Extending a lower bound as orbitals are added: 6 electrons in 8 orbitals of the molecule [BH2][AlH2]

The molecule AlBH₄ (SMILES [BH2][AlH2]). Its heavy atoms lie along z. Bond lengths in Å: B–Al 2.09; Al–H5, Al–H6 1.57. We keep 6 electrons in 8 localized RHF/6-31G orbitals, and freeze the other 16. Filled in the mean field: 1 = σ(B–Al), 2 = σ(Al–H5), 3 = σ(Al–H6). Empty: 4 = σ*(Al–H5), 5 = σ*(Al–H6), 6 = σ*(B–Al), 7 = py(B), 8 = px(Al).

Let a_p and b_p remove an up and a down electron from orbital p, and E_pq = a_p†a_q + b_p†b_q. Then H = Σ h_pq E_pq + ½ Σ (pq|rs) (E_pq E_rs − δ_qr E_ps) is defined by these rounded integrals, with h_pq = h_qp and (pq|rs) = (qp|rs) = (rs|pq). Any others are set to zero. That can drop small repulsion integrals, apart from their mean field, which we add to h. With that and the rounding, this H is only a model of the active space. Energies are in millihartree.
h11 = −1901, h22 = −1944, h33 = −1944, h44 = −1382, h55 = −1382, h66 = −1334, h77 = −1302, h88 = −1536, h12 = −51, h13 = −51, h14 = −51, h15 = −51, h16 = 91, h23 = −57, h24 = −16, h25 = −62, h26 = 27, h27 = −18, h34 = −62, h35 = −16, h36 = 27, h37 = 18, h45 = −37, h46 = 69, h47 = 79, h56 = 69, h57 = −79
(11|11) = 497, (11|22) = 231, (11|33) = 231, (11|44) = 254, (11|55) = 254, (11|66) = 409, (11|77) = 394, (11|88) = 278, (22|22) = 533, (22|33) = 240, (22|44) = 462, (22|55) = 262, (22|66) = 245, (22|77) = 171, (22|88) = 279, (33|33) = 533, (33|44) = 262, (33|55) = 462, (33|66) = 245, (33|77) = 171, (33|88) = 279, (44|44) = 438, (44|55) = 274, (44|66) = 258, (44|77) = 190, (44|88) = 282, (55|55) = 438, (55|66) = 258, (55|77) = 190, (55|88) = 282, (66|66) = 371, (66|77) = 351, (66|88) = 270, (77|77) = 498, (77|88) = 204, (88|88) = 316
(14|14) = 14, (15|15) = 14, (16|16) = 87, (17|17) = 37, (18|18) = 18, (24|24) = 117, (25|25) = 15, (26|26) = 14, (28|28) = 20, (34|34) = 15, (35|35) = 117, (36|36) = 14, (38|38) = 20, (45|45) = 19, (46|46) = 18, (48|48) = 23, (56|56) = 18, (58|58) = 23, (67|67) = 20, (68|68) = 22
(11|14) = −13, (11|15) = −13, (11|16) = 61, (11|24) = 34, (11|26) = −28, (11|35) = 34, (11|36) = −28, (11|45) = −26, (11|46) = −20, (11|56) = −20, (22|14) = 32, (22|16) = −38, (22|24) = −112, (22|27) = 18, (22|34) = 31, (22|35) = 30, (22|36) = 15, (22|45) = 27, (22|46) = −20, (22|56) = 29, (33|15) = 32, (33|16) = −38, (33|24) = 30, (33|25) = 31, (33|26) = 15, (33|35) = −112, (33|37) = −18, (33|45) = 27, (33|46) = 29, (33|56) = −20, (44|14) = 22, (44|16) = −36, (44|24) = −95, (44|27) = 12, (44|34) = 22, (44|35) = 27, (44|45) = 20, (44|46) = −14, (44|56) = 15, (55|15) = 22, (55|16) = −36, (55|24) = 27, (55|25) = 22, (55|35) = −95, (55|37) = −12, (55|45) = 20, (55|46) = 15, (55|56) = −14, (66|16) = 48, (66|24) = 27, (66|26) = −18, (66|35) = 27, (66|36) = −18, (66|45) = −12, (66|46) = −13, (66|56) = −13, (77|14) = −15, (77|15) = −15, (77|16) = 104, (77|24) = 20, (77|26) = −22, (77|27) = −15, (77|35) = 20, (77|36) = −22, (77|37) = 15, (77|45) = −21, (77|46) = −16, (77|47) = 12, (77|56) = −16, (77|57) = −12, (88|16) = −35, (88|24) = 27, (88|35) = 27
(14|46) = −12, (14|56) = 12, (15|46) = 12, (15|56) = −12, (17|67) = 24, (18|68) = −19, (25|45) = 12, (28|48) = 19, (34|45) = 12, (38|58) = 19

We have numbered the empty orbitals roughly in order of falling occupation, from a preliminary diagonalization of the whole active space. We begin with orbitals 1 to 5, dropping every term of H that has another, and then bring back the others one at a time. H, E₀, the operators and the sums over orbitals always refer to the orbitals kept so far.

E₀ is the lowest energy of this finite-basis H for 6 electrons with total spin 0. ⟨H⟩ is linear in the moments γ_pq = ⟨E_pq⟩ and Γ(pq|rs) = ⟨E_pq E_rs⟩ − δ_qr γ_ps, the spin-free one- and two-electron reduced density matrices (RDMs). As H is real, we can take the state to be real, with γ_pq = γ_qp and Γ(pq|rs) = Γ(rs|pq) = Γ(qp|sr). Minimizing ⟨H⟩ over all values of the moments that meet a chosen set of necessary conditions is a semidefinite program, and gives a lower bound (the variational 2-RDM method, or bootstrap).

Our operators are the excitations E_pq, the triplet excitations M_pq = √6 b_p†a_q, the singlet pairs S_pq = b_q a_p + b_p a_q, the triplet pairs T_pq = √6 a_q a_p, the hole pairs S† and T†, and c_p = √2 a_p and c†. The square roots only clear fractions. Averaging a state over all directions of its spin leaves γ and Γ unchanged, so we always do so, for trial states too. Then γ and Γ determine the averages of our operators' products. Normal ordering gives
⟨E_pq†E_rs⟩ = δ_pr γ_qs + Γ(qp|rs)
⟨M_pq†M_rs⟩ = 3δ_pr γ_qs − Γ(qp|rs) − 2Γ(qs|rp)
⟨S_pq†S_rs⟩ = Γ(pr|qs) + Γ(ps|qr)
⟨T_pq†T_rs⟩ = Γ(pr|qs) − Γ(ps|qr)
For holes, add 2δ_pq w_rs + 2δ_rs w_pq − δ_ps w_rq − δ_rq w_ps to each Γ(pq|rs), where w = δ − γ.

The N-representability conditions that we impose are:
- Sum rules, two for the number of electrons and one for the total spin: Σ γ_pp = 6, Σ_r Γ(pq|rr) = 5γ_pq and Σ_r Γ(pr|rq) = −γ_pq.
- Box bounds: 0 ≤ γ_pp ≤ 2, 0 ≤ Γ(pp|qq) ≤ 4, and any other γ is within ±1 and Γ within ±2.
- ⟨A†A⟩ ≥ 0 for each single operator A above.
- The square O†O has ⟨O†O⟩ ≥ 0 for every real combination O of the operators in a chosen basis, so that their moment matrix ⟨A†B⟩ is positive semidefinite. It has a block for each type of operator, and the constant 1 counts as type E. Complete blocks give the P (S, T), Q (S†, T†) and G (E, M) conditions.

This H is small enough to diagonalize, so we do that first. To make a trial state, we take the main kets of the exact lowest state, and optimize and round their amplitudes. This trial state, which we don't normalize, gives an upper bound. In its kets, pq creates the singlet pair a_p†b_q† + a_q†b_p†, and pp creates a_p†b_p†.
ψ = 500|11 22 33⟩ − 51|11 22 55⟩ − 51|11 33 44⟩ + 5|11 44 55⟩ − 4|11 22 44⟩ − 4|11 33 55⟩ − 4|22 33 44⟩ − 4|22 33 55⟩ − 2|11 23 44⟩ − 2|11 23 55⟩ − 2|12 33 44⟩ − 2|13 22 55⟩
Its energy is U ≈ −7231.163, and its correlation energy, counted from its first ket, is 24. The orbitals hold 2.00, 1.98, 1.98, 0.02 and 0.02 electrons. By the gap we mean U minus the lower bound, and by a gain or loss a rise or fall of the lower bound. We also solve with complete blocks beforehand, and use that bound and E₀ to judge our progress and decide when to stop.

We start with the operators that come nearest to annihilating ψ, those whose ⟨A†A⟩ in ψ is under 0.3 times its average over all states with this number and spin:
Block E: all but the constant, E11, E22, E33, E41, E42, E43, E51, E52 and E53
Block M: all but M41, M42, M43, M51, M52 and M53
Block S: all but S11, S12, S13, S22, S23 and S33
Block S†: all but S44†, S45† and S55†
Block T: all but T12, T13 and T23
Block T†: all but T45†
Block c: c4, c5
Block c†: c1†, c2†, c3†
The bound is then −7791.

At each step we look for single operators or small groups that would rule out the current minimizer, and shortlist them, mainly by cheap estimates that use ψ. We try each candidate by solving again, and keep the one that raises the bound most per operator. Those that we show or work through are picked afterwards: the winner, and a sample that favours large gains and violations. Choices are made before rounding, and ties or very near ties are broken arbitrarily. Gains, losses and computed bounds follow from the rounded gaps, so a very small gain or loss shows as zero. Moments, matrix entries, weights and other diagnostics are each rounded from unrounded values, so they can disagree in the last digits, or show as zero when small. Numbers are computed in floating point unless they are called proved. Proved bounds are rounded outwards, and the windows between them come from the printed numbers, as do percentages. By the minimizer we mean the optimal moments, taken near their analytic centre if they aren't unique.

In tables, O combines the new operators, and perhaps some already in the basis, so that its square has a negative average at the minimizer.

Steps 1 to 4, showing only what we keep:
step | gap | add | O | ⟨O†O⟩ | in ψ | gain
1 | 560 | S44† | S11† + S22† + S44† | −12 | 3.1 | 279
2 | 280.5 | S55† | S11† + S33† + S55† | −12 | 3.1 | 273.5
3 | 6.99 | S22 | S44 + 0.1 S22 | −0.037 | 0.0008 | 4.21
4 | 2.778 | S33 | S55 − 0.9 S35 + 0.1 S33 | −0.036 | 0.0010 | 1.711

With 4 operators added, the gap is 1.067. We stop here, and accept this gap against the 0.470 that complete blocks would leave. We try removing each operator in turn, and drop 24 that add little. We keep these, with a gap of 1.125:
Block E: E13, E23, E24, E25, E32, E34, E35, E44, E45, E54, E55
Block M: all but M13, M41, M42, M43, M44, M45, M51, M52, M53 and M54
Block S: all but S11, S12, S13, S15, S23 and S45
Block S†: all but S14† and S45†
Block T†: all but T45†

The sum-of-squares certificate for the conditions that we chose, rounded to rational numbers and verified in exact arithmetic, proves E₀ ≥ −7232.288.

With the trial state, we have proved −7232.288 ≤ E₀ ≤ −7231.162, a window of 1.126, or 4.7% of ψ's correlation energy. Our earlier diagonalization gave E₀ ≈ −7231.229, so the lower bound is off by 1.059 and the upper by 0.067.

Now bring back orbital 6, σ*(B–Al). That can lower E₀, so the last lower bound need not hold.

As before, we first diagonalize H, solve with complete blocks, and make a trial state:
ψ = 200|11 22 33⟩ − 20|11 22 55⟩ − 20|11 33 44⟩ − 16|22 33 66⟩ − 2|11 22 44⟩ − 2|11 22 66⟩ − 2|11 33 55⟩ − 2|11 33 66⟩ + 2|11 44 55⟩ + 2|22 55 66⟩ + 2|33 44 66⟩ + |11 22 56⟩ − |11 23 44⟩ − |11 23 55⟩ + |11 33 46⟩ − |22 33 44⟩ + |22 33 46⟩ − |22 33 55⟩ + |22 33 56⟩
Its energy is U ≈ −7238.511, and its correlation energy, counted from its first ket, is 32. The orbitals hold 1.99, 1.98, 1.98, 0.02, 0.02 and 0.01 electrons.

With the basis that we have, the bound is −10060.

No operator in the basis acts on the new orbital yet. So for as long as box bounds account for over 30% of the gap, we try whole classes of operators that do, and keep the class that gains most per operator if it closes at least a fifth of the gap. The gap is 2821.
The off-diagonal moments that lower the minimizer's energy most, relative to ψ, are Γ(11|16) = −2 (0.00 in ψ; coefficient 122 in ⟨H⟩, counting every term with this moment), Γ(16|66) = −2 (0.00 in ψ; coefficient 96 in ⟨H⟩), Γ(16|16) = −2 (−0.16 in ψ; coefficient 87 in ⟨H⟩) and Γ(16|22) = 2 (0.00 in ψ; coefficient −76 in ⟨H⟩).
add | gain
E16, E26, E36, E46, E56 | 458
E16, E26, E36, E46, E56, E61, E62, E63, E64, E65, E66 | 1175
E61, E62, E63, E64, E65 | 423
M16, M26, M36, M46, M56 | 1600
M16, M26, M36, M46, M56, M61, M62, M63, M64, M65, M66 | 2660
M61, M62, M63, M64, M65 | 1029
S16, S26, S36, S46, S56, S66 | 748
S16†, S26†, S36†, S46†, S56†, S66† | 1263
T16, T26, T36, T46, T56 | 1
T16†, T26†, T36†, T46†, T56† | 202
We keep M16, M26, M36, M46 and M56.

The dual solution is a certificate: it writes ⟨H⟩ as the bound plus nonnegative terms, such as weighted squares. A term's slack is its value in ψ, so the slacks add up to the gap and show where the bound, or ψ, falls short. In a tight certificate, an operator's square can therefore have a large weight only if the operator nearly annihilates ψ. A certificate's split into squares isn't unique, so squares that we quote in different places can come from different splits.

The gap is 1221.
Slack in each block or other part of the certificate, leaving out any that rounds to zero: box bounds 1190, single operators 1, E 2, M 12, S 4, S† 11, T† 1.
Terms with most slack, taking at most one from each block: 93(2 + Γ(16|66)) has 187; 87(2 + Γ(16|16)) has 160; 66(2 − Γ(14|46)) has 131.
Off the diagonal, the energy is lowered most by Γ(16|66) = −2 (0.00 in ψ; coefficient 96 in ⟨H⟩), Γ(16|16) = −2 (−0.16 in ψ; coefficient 87 in ⟨H⟩), Γ(16|44) = 2 (0.00 in ψ; coefficient −72 in ⟨H⟩) and γ46 = −0.92 (0.00 in ψ; coefficient 138 in ⟨H⟩).
add | gain
E16, E26, E36, E46, E56 | 586
E16, E26, E36, E46, E56, E61, E62, E63, E64, E65, E66 | 1052
E61, E62, E63, E64, E65 | 421
M61, M62, M63, M64, M65 | 861
M61, M62, M63, M64, M65, M66 | 1060
S16, S26, S36, S46, S56, S66 | 742
S16†, S26†, S36†, S46†, S56†, S66† | 762
T16, T26, T36, T46, T56 | 0
T16†, T26†, T36†, T46†, T56† | 173
We keep M61, M62, M63, M64, M65 and M66.

The gap is 161.0.
Terms with most slack: 24(2 + Γ(14|56)) has 48; 24(2 + Γ(15|46)) has 48.
Off the diagonal, the energy is lowered most by Γ(14|56) = −2 (0.00 in ψ; coefficient 24 in ⟨H⟩), Γ(15|46) = −2 (0.00 in ψ; coefficient 24 in ⟨H⟩) and Γ(11|16) = −0.33 (0.00 in ψ; coefficient 122 in ⟨H⟩).
add | gain
E16, E26, E36, E46, E56 | 115.7
E16, E26, E36, E46, E56, E61, E62, E63, E64, E65, E66 | 128.2
E61, E62, E63, E64, E65 | 69.1
S16, S26, S36, S46, S56, S66 | 63.3
S16†, S26†, S36†, S46†, S56†, S66† | 75.2
T16, T26, T36, T46, T56 | 4.7
T16†, T26†, T36†, T46†, T56† | 104.5
We keep E16, E26, E36, E46 and E56.

Step 1. The gap is 45.3. We try 29 candidates, and show 10.
Slack by part: single operators 0.1, E 4.0, M 21.7, S 7.0, S† 11.7, T† 0.8.
Terms with most slack: the square of M16 − 0.5 M11 − 0.5 M66 + 0.25 M12 + … with weight 54 has 8; the square of S22† + 0.96 S33† − 0.7 S35† − 0.63 S24† + … with weight 34 has 8.
(a) The minimizer has γ36 = −0.14 (0.00 in ψ; coefficient 54 in ⟨H⟩) and γ33 = 1.86 (1.98 in ψ). For A = M13, B = M16 and C = M61,
⟨A†A⟩ = 3γ33 − 2Γ(11|33) − Γ(13|31) = 0.07
⟨A†B⟩ = 3γ36 − 2Γ(11|36) − Γ(13|61) = −0.47, ⟨B†B⟩ = 3γ66 − 2Γ(11|66) − Γ(16|61) = 0.46
⟨A†C⟩ = −3Γ(13|16) = −0.01, ⟨B†C⟩ = −3Γ(16|16) = 1.37, ⟨C†C⟩ = 3γ11 − 2Γ(11|66) − Γ(16|61) = 5.54
So O = A + 0.9B − 0.2C has ⟨O†O⟩ = −0.67, against 0.14 in ψ.
Adding M13 gains 9.1.
(b) The minimizer has Γ(11|11) = 1.72 (1.99 in ψ), Γ(16|16) = −0.46 (−0.16 in ψ; coefficient 87 in ⟨H⟩), γ11 = 1.847, γ66 = 0.15 and Γ(66|66) = 0.11. For O = S11† + 0.2 S66†,
⟨O†O⟩ = [4 − 4γ11 + 2Γ(11|11)] + 0.04[4 − 4γ66 + 2Γ(66|66)] + 0.8Γ(16|16) = 0.052 + 0.145 − 0.368 = −0.171, against 0.057 in ψ.
Adding S66† gains 13.9.
(c) The minimizer has Γ(15|15) = −0.13, Γ(55|55) = 0.09, Γ(56|56) = −0.025 and Γ(66|66) = 0.107. For O = S66 + 0.5 S55 + 0.3 S11,
⟨O†O⟩ = 2Γ(66|66) + 0.5Γ(55|55) + 0.18Γ(11|11) + 2Γ(56|56) + 1.2Γ(16|16) + 0.6Γ(15|15) = 0.214 + 0.045 + 0.310 − 0.050 − 0.552 − 0.078 = −0.111, against 0.20 in ψ.
Adding S11 and S66 gains 8.0, and separately they gain 0.7 and 4.1.
Gains from other candidates: E11 and E22 → 12.3; E11 and E33 → 13.4; E31 → 2.8; E61 → 5.9; M42 → 1.6; S26† → 1.9; T16† → 12.4.
We keep S66†, which puts a singlet pair into σ*(B–Al). To see why S11† and S66† go together, note that S11†|22 33 66⟩ = S66†|11 22 33⟩. These kets have amplitudes −16 and 200 in ψ, so they cancel in S11† + 0.08 S66†. Its square averages to 0.00063 in ψ, against 0.026 for S11† alone. The new certificate has S66† in the square of S11† − 0.27 S35† + 0.24 S22† + 0.19 S66† + …, with weight 74, and its cross terms with S66† supply 56 of the coefficient 87 of Γ(16|16) in ⟨H⟩.

Step 2. The gap is 31.4. We try 31 candidates, and show 9.
Terms with most slack: the square of S11† + 0.94 S22† + 0.89 S33† − 0.72 S35† + … with weight 33 has 7; the square of S44 − 0.83 S24 + 0.78 S55 − 0.63 S35 + … with weight 37 has 3.2; the square of M64 + 0.76 M65 − 0.28 M34 − 0.27 M15 + … with weight 27 has 2.7.
Off the diagonal, the energy is lowered most by Γ(24|24) = −0.38 (−0.20 in ψ; coefficient 117 in ⟨H⟩), Γ(35|35) = −0.36 (−0.20 in ψ; coefficient 117 in ⟨H⟩), Γ(14|22) = −0.22 (0.00 in ψ; coefficient 64 in ⟨H⟩) and Γ(16|16) = −0.32 (−0.16 in ψ; coefficient 87 in ⟨H⟩).
add | O | ⟨O†O⟩ | in ψ | gain
E11, E33 | E36 − 0.8 E11 + 0.8 E33 | −0.24 | 0.043 | 8.7
E15, E64 | E64 + 0.9 E15 | −0.28 | 0.020 | 5.5
E33 | E36 − 0.6 E34 − 0.5 E32 + 0.5 E35 + 0.2 E55 + 0.1 E33 | −0.014 | 0.050 | 0.8
M13 | M13 + 0.7 M16 | −0.21 | 0.058 | 6.3
M54 | M54 − 0.8 M16 − 0.7 M64 | −0.38 | 0.11 | 4.3
S36 | S55 + 0.8 S36 + 0.2 S33 | −0.13 | 0.049 | 1.4
S16† | S16† − 0.7 S13† | −0.13 | <0.001 | 7.3
S26† | S24† − 0.8 S26† + 0.5 S12† − 0.5 S23† | −0.057 | 0.012 | 1.7
T16† | T16† − 0.7 T13† | −0.28 | 0.001 | 9.9
We keep T16†, which puts a triplet pair into σ(B–Al) and σ*(B–Al). Since T16† puts an electron into the nearly full σ(B–Al), it nearly annihilates ψ, and its square averages to only 0.0006 there. The new certificate has T16† in the square of T16† − 0.27 T13† − 0.24 T12† − 0.22 T14† + …, with weight 67, and its cross terms with T16† supply −30 of the coefficient −40 of Γ(11|46) in ⟨H⟩.

Step 3. The gap is 21.48. We try 30 candidates, and show 9.
Off the diagonal, the energy is lowered most by γ16 = −0.10 (0.00 in ψ; coefficient 182 in ⟨H⟩), Γ(11|16) = −0.13 (0.00 in ψ; coefficient 122 in ⟨H⟩) and Γ(24|24) = −0.32 (−0.20 in ψ; coefficient 117 in ⟨H⟩).
add | O | ⟨O†O⟩ | in ψ | gain
E31 | E31 + 0.9 E34 − 0.7 E35 − 0.6 E36 | −0.086 | 0.030 | 1.57
E65 | E56 + E65 + 0.9 E44 | −0.036 | 0.072 | 0.42
E66 | E66 − 0.8 E55 − 0.7 E46 − 0.4 E44 | −0.071 | 0.064 | 1.42
M42 | M24 + 0.9 M12 − 0.7 M26 − 0.3 M42 | −0.19 | 0.26 | 0.65
M45 | M45 − 0.8 M16 − 0.8 M65 | −0.27 | 0.12 | 3.15
M53 | M35 − 0.6 M56 + 0.5 M36 − 0.2 M53 | −0.050 | 0.077 | 0.67
M54 | M54 − 0.8 M16 − 0.8 M64 | −0.30 | 0.12 | 3.25
S11, S66 | S66 + 0.6 S55 + 0.2 S11 + 0.1 S33 | −0.12 | 0.059 | 2.79
S16† | S16† + 0.5 S11† | −0.042 | 0.0068 | 2.93
We keep M54, which moves an electron from σ*(Al–H5) to σ*(Al–H6) and flips its spin. Since M54 takes an electron from the nearly empty σ*(Al–H5), it nearly annihilates ψ, and its square averages to only 0.060 there. The new certificate has M54 in the square of M11 − 0.97 M16 + 0.9 M22 − 0.86 M64 + 0.61 M54 + …, with weight 12, and its cross terms with M54 supply 25 of the coefficient 30 of Γ(44|56) in ⟨H⟩.

Steps 4 to 12, showing only what we keep:
step | gap | add | O | ⟨O†O⟩ | in ψ | gain
4 | 18.23 | M45 | M16 − 0.9 M45 − 0.1 M61 | −0.20 | 0.051 | 2.52
5 | 15.71 | T36† | T35† − 0.9 T36† | −0.090 | 0.044 | 1.68
6 | 14.03 | S16† | S16† + 0.9 S22† + 0.1 S44† | −0.036 | 0.0014 | 1.49
7 | 12.54 | E11, E33, E66 | E66 + 0.5 E11 − 0.5 E33 − 0.5 E44 − 0.5 E55 | −0.052 | 0.018 | 3.50
8 | 9.04 | 1 | E45 − 0.95 E11 + 0.8 E56 − 0.8 E66 − 0.7 E16 + 1.9 | −0.026 | 0.035 | 2.11
9 | 6.93 | M53 | M35 − 0.6 M36 − 0.2 M53 + 0.08 M63 | −0.052 | 0.084 | 0.60
10 | 6.33 | M42 | M24 + 0.6 M16 − 0.1 M42 − 0.1 M61 + 0.06 M62 | −0.041 | 0.034 | 0.40
11 | 5.93 | E61 | E16 + 0.6 E25 + 0.6 E34 + 0.1 E61 | −0.014 | 0.0012 | 0.40
12 | 5.53 | S11, S66 | S55 + S66 + 0.1 S11 + 0.1 S33 | −0.051 | 0.0031 | 0.70

With 31 operators added, the gap is 4.83. We stop here, and accept this gap against the 2.744 that complete blocks would leave. We try removing each operator in turn, and drop 9 that add little. We keep these, with a gap of 5.10:
Block E: all but E12, E13, E14, E15, E21, E22, E31, E41, E42, E43, E51, E52, E53, E62, E63, E64 and E65
Block M: all but M13, M41, M43, M44, M51 and M52
Block S: S11, S14, S22, S24, S33, S35, S44, S55, S66
Block S†: S11†, S13†, S15†, S22†, S24†, S25†, S33†, S35†, S44†, S55†, S66†
Block T†: all but T16†, T26†, T34†, T45†, T46† and T56†

The sum-of-squares certificate for the conditions that we chose, rounded to rational numbers and verified in exact arithmetic, proves E₀ ≥ −7243.62.

With the trial state, we have proved −7243.62 ≤ E₀ ≤ −7238.51, a window of 5.11, or 16% of ψ's correlation energy. Our earlier diagonalization gave E₀ ≈ −7238.94, so the lower bound is off by 4.68 and the upper by 0.43.

Now bring back orbital 7, py(B).

As before, we first diagonalize H, solve with complete blocks, and make a trial state:
ψ = 200|11 22 33⟩ − 21|11 22 55⟩ − 21|11 33 44⟩ − 16|22 33 66⟩ − 10|22 33 77⟩ − 2|11 22 44⟩ − 2|11 22 66⟩ − 2|11 33 55⟩ − 2|11 33 66⟩ + 2|11 44 55⟩ − 2|22 33 44⟩ − 2|22 33 55⟩ + 2|22 55 66⟩ + 2|33 44 66⟩ + |11 22 56⟩ − |11 22 57⟩ − |11 23 44⟩ − |11 23 55⟩ + |11 33 46⟩ + |11 33 47⟩ − |12 33 44⟩ − |13 22 55⟩ + |22 33 46⟩ + |22 33 47⟩ + |22 33 56⟩ − |22 33 57⟩ + |22 55 77⟩ + |33 44 77⟩
Its energy is U ≈ −7240.617, and its correlation energy, counted from its first ket, is 34. The orbitals hold 1.98, 1.98, 1.98, 0.02, 0.02, 0.01 and 0.01 electrons.

With the basis that we have, the bound is −8569.

The gap is 1328.
Slack by part: box bounds 1080, single operators 2, E 70, M 108, S 53, S† 14, T† 1.
Terms with most slack: 158(1 + γ47) has 158; 158(1 − γ57) has 158.
Off the diagonal, the energy is lowered most by Γ(16|77) = −1.57 (0.00 in ψ; coefficient 208 in ⟨H⟩), γ47 = −1 (0.00 in ψ; coefficient 158 in ⟨H⟩), γ57 = 1 (0.00 in ψ; coefficient −158 in ⟨H⟩) and Γ(17|67) = −2 (0.00 in ψ; coefficient 48 in ⟨H⟩).
add | gain
E17, E27, E37, E47, E57, E67 | 276
E17, E27, E37, E47, E57, E67, E71, E72, E73, E74, E75, E76, E77 | 1280
E71, E72, E73, E74, E75, E76 | 308
M17, M27, M37, M47, M57, M67 | 541
M17, M27, M37, M47, M57, M67, M71, M72, M73, M74, M75, M76, M77 | 1099
M71, M72, M73, M74, M75, M76 | 258
S17, S27, S37, S47, S57, S67, S77 | 518
S17†, S27†, S37†, S47†, S57†, S67†, S77† | 414
T17, T27, T37, T47, T57, T67 | 106
T17†, T27†, T37†, T47†, T57†, T67† | 61
We keep E17, E27, E37, E47, E57, E67, E71, E72, E73, E74, E75, E76 and E77.

Step 1. The gap is 48.1. We try 29 candidates, and show 10.
Terms with most slack: the square of E17 + 0.59 E76 + 0.38 E71 − 0.48 + … with weight 46 has 11; the square of S35 + 0.95 S24 − 0.94 S55 − 0.87 S44 + … with weight 32 has 2.6; the square of M24 − 0.38 M21 + 0.33 M35 + 0.25 M22 + … with weight 35 has 2.4.
(a) The minimizer has Γ(14|71) = −0.34 (0.00 in ψ; coefficient 0 in ⟨H⟩), γ47 = −0.21 (0.00 in ψ; coefficient 158 in ⟨H⟩), γ44 = 0.11, γ77 = 0.29, Γ(14|41) = −0.11 and Γ(17|71) = −0.06. For O = E14 + 0.8 E17,
⟨O†O⟩ = [γ44 + Γ(14|41)] + 0.64[γ77 + Γ(17|71)] + 1.6[γ47 + Γ(14|71)] = 0.00 + 0.15 − 0.88 = −0.73, against 0.003 in ψ.
Adding E14 gains 14.7.
(b) The minimizer has Γ(17|17) = −0.58 (−0.10 in ψ; coefficient 37 in ⟨H⟩), Γ(11|11) = 1.74 and Γ(77|77) = 0. For O = S77 + 0.3 S11,
⟨O†O⟩ = 2Γ(77|77) + 0.18Γ(11|11) + 1.2Γ(17|17) = 0.00 + 0.31 − 0.70 = −0.39, against 0.25 in ψ.
Adding S77 gains 11.2.
(c) The minimizer has Γ(11|47) = −0.37 (0.00 in ψ; coefficient 0 in ⟨H⟩), γ11 = 1.85, Γ(44|77) = 0.05 and Γ(47|74) = 0.05. For O = M74 − 0.9 M11,
⟨O†O⟩ = [3γ44 − 2Γ(44|77) − Γ(47|74)] + 0.81[3γ11 − 3Γ(11|11)] + 1.8[Γ(11|47) + 2Γ(14|71)] = 0.18 + 0.27 − 1.89 = −1.44, against 0.07 in ψ.
Adding M74 gains 8.4.
Gains from other candidates: E64 → 5.5; M47 → 7.9; M57 → 8.3; S36† → 1.2; S77† → 7.5; T34, T35 and T37 → 8.7; T26† → 0.9.
We keep E14, which moves an electron from σ*(Al–H5) to σ(B–Al).

Steps 2 to 14, showing only what we keep:
step | gap | add | O | ⟨O†O⟩ | in ψ | gain
2 | 33.4 | S77 | S77 + 0.3 S11 | −0.32 | 0.25 | 10.3
3 | 23.12 | E15 | E15 − 0.9 E17 | −0.40 | 0.004 | 4.94
4 | 18.18 | M44 | M44 + 0.8 M16 | −0.20 | 0.025 | 3.17
5 | 15.01 | E42 | E24 + 0.5 E27 − 0.3 E77 + 0.1 E42 | −0.020 | 0.0011 | 1.02
6 | 13.99 | M13 | M13 + 0.9 M36 − 0.7 M34 | −0.30 | 0.057 | 0.90
7 | 13.09 | E64 | E17 − 0.9 E64 + 0.1 E71 | −0.069 | 0.023 | 0.68
8 | 12.41 | E65 | E17 + E65 | −0.11 | 0.028 | 0.88
9 | 11.53 | E53 | E35 − 0.6 E37 − 0.4 E77 + 0.1 E53 | −0.021 | 0.0018 | 0.70
10 | 10.83 | M37 | M33 + M37 | −0.091 | 0.0007 | 0.53
11 | 10.30 | M17 | M17 − 0.9 M44 + 0.9 M55 − 0.6 M15 | −0.062 | 0.015 | 0.56
12 | 9.74 | S27 | S77 − 0.7 S27 + 0.1 S11 | −0.054 | 0.012 | 0.59
13 | 9.15 | S77† | S11† + 0.1 S66† + 0.1 S77† | −0.018 | 0.014 | 0.47
14 | 8.68 | M27 | M22 − M27 | −0.059 | 0.0007 | 0.50

With 27 operators added, the gap is 8.18. We stop here to keep the program small. We try removing each operator in turn, and drop 17 that add little. We keep these, with a gap of 8.66:
Block E: all but E12, E13, E21, E22, E31, E41, E43, E51, E52, E62 and E63
Block M: all but M25, M34, M41, M43, M47, M51, M52, M57, M62, M63, M67, M71, M72, M73, M74, M75, M76 and M77
Block S: S11, S22, S24, S27, S33, S35, S44, S55, S66, S77
Block S†: S11†, S22†, S24†, S33†, S35†, S44†, S55†, S66†, S77†

The sum-of-squares certificate for the conditions that we chose, rounded to rational numbers and verified in exact arithmetic, proves E₀ ≥ −7249.28.

With the trial state, we have proved −7249.28 ≤ E₀ ≤ −7240.61, a window of 8.67, or 26% of ψ's correlation energy. Our earlier diagonalization gave E₀ ≈ −7241.11, so the lower bound is off by 8.17 and the upper by 0.50.

Now bring back orbital 8, px(Al).

As before, we first diagonalize H, solve with complete blocks, and make a trial state:
ψ = 200|11 22 33⟩ − 20|11 22 55⟩ − 20|11 33 44⟩ − 16|22 33 66⟩ − 10|22 33 77⟩ − 4|11 22 88⟩ − 4|11 33 88⟩ − 4|22 33 88⟩ − 2|11 22 66⟩ − 2|11 33 66⟩ + 2|11 44 55⟩ − 2|22 33 44⟩ − 2|22 33 55⟩ + 2|22 55 66⟩ + 2|33 44 66⟩ − |11 22 44⟩ + |11 22 56⟩ − |11 22 57⟩ − |11 23 44⟩ − |11 23 55⟩ + |11 33 46⟩ + |11 33 47⟩ − |11 33 55⟩ − |12 33 44⟩ − |13 22 55⟩ + |22 33 46⟩ + |22 33 47⟩ + |22 33 56⟩ − |22 33 57⟩ + |22 55 77⟩
Its energy is U ≈ −7241.483, and its correlation energy, counted from its first ket, is 34. The orbitals hold 1.98, 1.98, 1.98, 0.02, 0.02, 0.01, 0.01 and 0.00 electrons.

With the basis that we have, the bound is −7872.

The gap is 631.
Terms with most slack: 38(2 − Γ(18|68)) has 76; 38(2 + Γ(28|48)) has 76.
Off the diagonal, the energy is lowered most by Γ(22|45) = −2 (0.00 in ψ; coefficient 54 in ⟨H⟩), Γ(22|35) = −1.44 (0.00 in ψ; coefficient 60 in ⟨H⟩), Γ(18|68) = 2 (0.00 in ψ; coefficient −38 in ⟨H⟩) and Γ(28|48) = −2 (0.00 in ψ; coefficient 38 in ⟨H⟩).
add | gain
E18, E28, E38, E48, E58, E68, E78 | 107
E18, E28, E38, E48, E58, E68, E78, E81, E82, E83, E84, E85, E86, E87, E88 | 607
E81, E82, E83, E84, E85, E86, E87 | 68
M18, M28, M38, M48, M58, M68, M78 | 96
M18, M28, M38, M48, M58, M68, M78, M81, M82, M83, M84, M85, M86, M87, M88 | 598
M81, M82, M83, M84, M85, M86, M87 | 64
S18, S28, S38, S48, S58, S68, S78, S88 | 485
S18†, S28†, S38†, S48†, S58†, S68†, S78†, S88† | 333
T18, T28, T38, T48, T58, T68, T78 | 126
T18†, T28†, T38†, T48†, T58†, T68†, T78† | 7
We keep S18, S28, S38, S48, S58, S68, S78 and S88.

The gap is 145.7.
Terms with most slack: 38(2 − Γ(18|68)) has 76; the square of E56 − 0.92 E77 + 0.59 E45 + 1.02 + … with weight 20 has 18.
Off the diagonal, the energy is lowered most by Γ(18|68) = 2 (0.00 in ψ; coefficient −38 in ⟨H⟩), Γ(22|35) = −1.19 (0.00 in ψ; coefficient 60 in ⟨H⟩), Γ(22|45) = −1.25 (0.00 in ψ; coefficient 54 in ⟨H⟩) and Γ(22|34) = −0.72 (0.00 in ψ; coefficient 62 in ⟨H⟩).
add | gain
E18, E28, E38, E48, E58, E68, E78 | 46.9
E18, E28, E38, E48, E58, E68, E78, E81, E82, E83, E84, E85, E86, E87, E88 | 133.7
E81, E82, E83, E84, E85, E86, E87 | 38.5
M18, M28, M38, M48, M58, M68, M78 | 30.3
M18, M28, M38, M48, M58, M68, M78, M81, M82, M83, M84, M85, M86, M87, M88 | 125.8
M81, M82, M83, M84, M85, M86, M87 | 26.1
S18†, S28†, S38†, S48†, S58†, S68†, S78†, S88† | 1.7
T18, T28, T38, T48, T58, T68, T78 | 47.5
T18†, T28†, T38†, T48†, T58†, T68†, T78† | 3.6
We keep E18, E28, E38, E48, E58, E68, E78, E81, E82, E83, E84, E85, E86, E87 and E88.

Step 1. The gap is 12.04. We try 29 candidates, and show 10.
Terms with most slack: the square of S55 + 0.98 S88 + 0.95 S44 + 0.76 S66 + … with weight 24 has 2.5; the square of E77 + 0.99 E11 + 0.79 E66 − 2.06 + … with weight 193 has 1.3; the square of M33 − 0.98 M11 + 0.8 M22 + 0.79 M44 + … with weight 6.4 has 0.6.
(a) The minimizer has Γ(22|22) = 1.94 (1.98 in ψ). For A = S22†, B = S44† and C = S88†,
⟨A†A⟩ = 4 − 4γ22 + 2Γ(22|22) = 0.0647
⟨A†B⟩ = 2Γ(24|24) = −0.469, ⟨B†B⟩ = 4 − 4γ44 + 2Γ(44|44) = 3.93
⟨A†C⟩ = 2Γ(28|28) = −0.259, ⟨B†C⟩ = 2Γ(48|48) = 0.04, ⟨C†C⟩ = 4 − 4γ88 + 2Γ(88|88) = 3.95
So O = A + 0.1B + 0.06C has ⟨O†O⟩ = −0.0062, against 0.0078 in ψ.
Adding S88† gains 1.17.
(b) The minimizer has Γ(33|57) = 0.026 (0.001 in ψ; coefficient 0 in ⟨H⟩), Γ(35|73) = −0.012 (−0.001 in ψ; coefficient 0 in ⟨H⟩), Γ(33|55) = 0.001, Γ(33|77) = 0.04, Γ(35|53) = 0.000 and Γ(37|73) = −0.01. For O = T35 − 0.5 T37,
⟨O†O⟩ = [Γ(33|55) − Γ(35|53)] + 0.25[Γ(33|77) − Γ(37|73)] − [Γ(33|57) − Γ(35|73)] = 0.001 + 0.013 − 0.038 = −0.024, against 0.0033 in ψ.
Adding T35 and T37 gains 0.39.
(c) The minimizer has Γ(11|77) = 0.029 (0.000 in ψ) and Γ(17|17) = −0.17 (−0.10 in ψ; coefficient 37 in ⟨H⟩). For A = M17, B = M65 and C = M71,
⟨A†A⟩ = 3γ77 − 2Γ(11|77) − Γ(17|71) = 0.041
⟨A†B⟩ = −2Γ(16|57) − Γ(17|56) = 0.024, ⟨B†B⟩ = 3γ55 − 2Γ(55|66) − Γ(56|65) = 0.08
⟨A†C⟩ = −3Γ(17|17) = 0.507, ⟨B†C⟩ = −2Γ(15|67) − Γ(17|65) = 0.00, ⟨C†C⟩ = 3γ11 − 2Γ(11|77) − Γ(17|71) = 5.79
So O = A − 0.3B − 0.1C has ⟨O†O⟩ = −0.010, against 0.021 in ψ.
Adding M71 gains 0.23.
Gains from other candidates: M62 → 0.09; M67 → 0.07; M67, M71 and M76 → 0.87; M88 → 0.74; S16 → 0.74; S37† → 0.08; S47† → 0.08.
We keep S88†, which puts a singlet pair into px(Al). The new certificate has S88† in the square of S22† + 0.94 S33† + 0.7 S11† + 0.11 S88† + …, with weight 20, and its cross terms with S88† supply 8.5 of the coefficient 20 of Γ(28|28) in ⟨H⟩.

Step 2. The gap is 10.87. We try 29 candidates, and show 8.
Off the diagonal, the energy is lowered most by Γ(35|35) = −0.24 (−0.20 in ψ; coefficient 117 in ⟨H⟩), Γ(24|24) = −0.24 (−0.20 in ψ; coefficient 117 in ⟨H⟩) and Γ(16|16) = −0.20 (−0.16 in ψ; coefficient 87 in ⟨H⟩).
add | O | ⟨O†O⟩ | in ψ | gain
M34 | M24 + 0.9 M34 + 0.7 M27 + 0.3 M65 − 0.1 M42 | −0.034 | 0.0069 | 0.18
M76 | M24 + 0.6 M27 + 0.4 M76 + 0.2 M65 − 0.1 M42 | −0.011 | 0.0093 | 0.09
M77 | M16 − 0.9 M77 + 0.7 M37 − 0.1 M61 | −0.038 | 0.0033 | 0.57
S16 | S16 − 0.8 S88 + 0.5 S77 | −0.067 | 0.0028 | 1.03
S47 | S47 + 0.8 S55 + 0.6 S88 + 0.1 S33 | −0.025 | 0.0019 | 0.10
S47† | S11† + 0.1 S66† + 0.1 S77† − 0.06 S47† + 0.04 S88† | −0.0036 | 0.021 | 0.15
S57† | S11† + 0.1 S57† + 0.1 S66† + 0.1 S77† + 0.04 S88† | −0.0077 | 0.032 | 0.11
T35, T37 | T35 − 0.5 T37 | −0.025 | 0.0033 | 0.45
We keep S16, which takes a singlet pair from σ(B–Al) and σ*(B–Al).

Step 3. The gap is 9.84. We try 30 candidates, and show 8.
Slack by part: E 4.7, M 2.3, S 1.7, S† 1.1.
add | O | ⟨O†O⟩ | in ψ | gain
M34 | M24 + 0.9 M34 + 0.6 M27 + 0.3 M65 − 0.1 M42 | −0.030 | 0.0069 | 0.15
M57 | M55 − 0.5 M57 | −0.024 | 0.0028 | 0.27
M71 | M17 + 0.8 M24 − 0.5 M26 − 0.1 M42 − 0.1 M71 | −0.023 | 0.019 | 0.12
S37 | S77 + 0.7 S37 + 0.1 S11 | −0.016 | 0.013 | 0.51
S47†, S57† | S11† − 0.1 S47† + 0.1 S57† + 0.1 S66† + 0.1 S77† + 0.05 S88† | −0.017 | 0.050 | 0.30
S57† | S11† + 0.1 S57† + 0.1 S66† + 0.1 S77† + 0.05 S88† | −0.011 | 0.034 | 0.13
T24, T27 | T24 + 0.4 T27 | −0.011 | 0.0023 | 0.22
T35, T37 | T35 − 0.5 T37 | −0.025 | 0.0033 | 0.44
We keep S37, which takes a singlet pair from σ(Al–H6) and py(B).

Step 4, showing only what we keep:
step | gap | add | O | ⟨O†O⟩ | in ψ | gain
4 | 9.33 | M77 | M16 − 0.4 M77 − 0.2 M45 − 0.2 M54 − 0.1 M61 | −0.0035 | 0.0072 | 0.28

Step 5. The gap is 9.05. We try 48 candidates, and show 6.
Gains from some candidates: M34 → 0.11; M71 → 0.14; S47† → 0.18; S47† and S57† → 0.35; T14 and T24 → 0.03; T16 and T26 → 0.05.
A larger group can help where its members can't. So when progress is slow, we may also add many of a block's operators at once, and repeatedly drop those that the certificate needs least. Of the groups along the way that are small enough for one step (never over 14) and keep over 15% of the gain that the pruning starts with, we take the one that gains most per operator. Blocks that are hardly violated or lack fewer than four operators are left out. A dash means that the operators added gain too little to be worth pruning, or that pruning left no such group.
block | lowest eigenvalue if complete | missing operators | gain from all | group left by pruning | its gain | per operator
E | −0.027 | 11 | 1.44 | E12, E13, E21, E22, E31 | 0.97 | 0.19
M | −0.063 | 32 | 2.22 | M47, M57, M74, M75 | 1.19 | 0.30
S | −0.038 | 16 | 1.94 | S14, S15, S17, S25, S34, S46, S47, S56, S57, S67 | 1.46 | 0.15
S† | −0.042 | 26 | 1.03 | S27†, S37†, S47†, S57† | 0.60 | 0.15
T | −0.034 | 28 | 1.20 | T24, T27, T35, T37 | 0.38 | 0.10
T† | −0.013 | 28 | 0.03 | – | – | –
We keep M47, M57, M74 and M75.

Steps 6 and 7, showing only what we keep:
step | gap | add | O | ⟨O†O⟩ | in ψ | gain
6 | 7.86 | M71 | M17 + 0.3 M36 + 0.3 M47 + 0.3 M57 − 0.08 M71 | −0.012 | 0.0088 | 0.21
7 | 7.65 | S12 | S44 + 0.7 S88 + 0.15 S22 − 0.1 S12 + 0.05 S11 + 0.05 S33 | −0.013 | 0.029 | 0.12

With 33 operators added, the gap is 7.53. We stop here, and accept this gap against the 4.26 that complete blocks would leave. We try removing each operator in turn, and drop 20 that add little. We keep these, with a gap of 7.98:
Block E: all but E12, E13, E21, E22, E31, E41, E43, E48, E51, E52, E58, E62, E63, E68, E72, E78, E81, E82, E83, E84, E85, E86 and E87
Block M: all but M18, M25, M28, M34, M38, M41, M43, M48, M51, M52, M58, M62, M63, M67, M68, M72, M73, M76, M78, M81, M82, M83, M84, M85, M86, M87 and M88
Block S: S11, S16, S22, S24, S27, S33, S35, S37, S44, S55, S66, S77, S88
Block S†: S11†, S22†, S24†, S33†, S35†, S44†, S55†, S66†, S77†, S88†

The sum-of-squares certificate for the conditions that we chose, rounded to rational numbers and verified in exact arithmetic, proves E₀ ≥ −7249.47. These are some of its main squares:
weight | operator | slack
240 | E11 + 0.97 E77 + 0.83 E66 − 2.94 + … | 1.0
173 | E33 + 0.89 E55 + 0.34 E88 − 1.99 + … | 0.7
118 | S44 − 0.31 S24 + 0.12 S22 + 0.06 S27 + … | 0.5
114 | S55 − 0.32 S35 + 0.12 S33 − 0.06 S37 + … | 0.4
53 | S22† − 0.48 S24† + 0.11 S44† + 0.05 S33† + … | 0.3
The sum E33 + E55 counts the electrons in σ(Al–H6) and σ*(Al–H6) together, and that number fluctuates much less than its parts: its variance is 0.0029 in ψ, against 0.042 for E33 alone.

With the trial state, we have proved −7249.47 ≤ E₀ ≤ −7241.48, a window of 7.99, or 24% of ψ's correlation energy. Our earlier diagonalization gave E₀ ≈ −7242.14, so the lower bound is off by 7.33 and the upper by 0.66.

Here is a summary, with the gaps that complete blocks would leave, alone and with the T1 and T2 conditions (⟨O†O + OO†⟩ ≥ 0 for every cubic O):
orbitals | operators kept | gap | with P, Q and G | with T1 and T2 too
5 | 57 | 1.125 | 0.470 | 0.066
6 | 79 | 5.10 | 2.744 | 0.445
7 | 89 | 8.66 | 3.46 | 0.523
8 | 102 | 7.98 | 4.26 | 0.704